Two electrons on a 4-sphere, between two solvable couplings

Two electrons on the surface of a 4-sphere in ℝ⁵ have H = −½(∇₁² + ∇₂²) + V, with V = 2/r along the chord r, for unit radius. For a radius of 2 bohr the energy is E/4 hartree. E is the lowest level of symmetry ³P°, whose states are functions of r times z₁ − z₂.

Bounds are rounded outwards (lower ones down, upper ones up), and λ's fraction of the way between the solvable couplings is rounded down. Relative errors come from the printed numbers.

Write the state as f(r) times the free state with orbital momenta 0 and 1. On f, H = 2 + K + V, and means ⟨…⟩ have the weight r⁵(4 − r²) on [0, 2]. Here Krᵏ = ¼k(k + 8) rᵏ − k(k + 4) rᵏ⁻². With V = λ/r and ε = E − 2, f = Σcₖrᵏ needs k(k + 4)cₖ = λcₖ₋₁ + [¼(k − 2)(k + 6) − ε]cₖ₋₂, with c₀ = 1.

At λ = 0, f = 1 has ε = 0.

To end at degree 1 the series needs ε = 9/4, and then c₁ = (1/5)λ and c₂ = −3/16 + (1/60)λ². The largest zero of c₂, λ² = 45/4, λ ≈ 3.35410, gives the nodeless ground state f ≈ 1 + 0.6708r.

ε(λ) is concave, being a minimum of linear functions, and λ = 2 lies at least 0.59628 of the way from 0 to 3.35410, so ε ≥ 0.59628 × 9/4 ≥ 1.341. The two exact states, used as trial states, give the tangents 2 × 0.68571 ≤ 1.3715 and 9/4 − 1.3541 × 0.65781 ≤ 1.3593, whose slopes are their means of 1/r.

At λ = 2 itself, take ε = 0.8, the best from a scan, and stop at degree 1, working with exact coefficients and rounding only for display:
f ≈ 1 + 0.4r
(K + V − 0.8)f ≈ 0.5800r.
Both are positive, so Barta gives ε ≥ 0.8.

⟨Krᵏ⟩ = 0 and ⟨r⟩ = 32/21 give ⟨r²⟩ = 12/5. So Barta's unrounded f has ⟨f²⟩ ≈ 2.6030, mean 0.8 + 0.553432 and variance 0.003873. The second level is 5 at λ = 0, and it rises with λ, so Temple subtracts 0.003873/(5 − 1.353432).

Against the estimate ε ≈ 1.35270853 from 14 powers:
method | ε | relative error
chord | ≥ 1.341 | 0.87%
series of degree 1 | ≥ 0.8 | 41%
Temple | ≥ 1.35236 | 0.026%
better tangent | ≤ 1.3593 | 0.49%
mean of Barta's f | ≤ 1.35344 | 0.054%
Hence 3.35236 ≤ E ≤ 3.35344.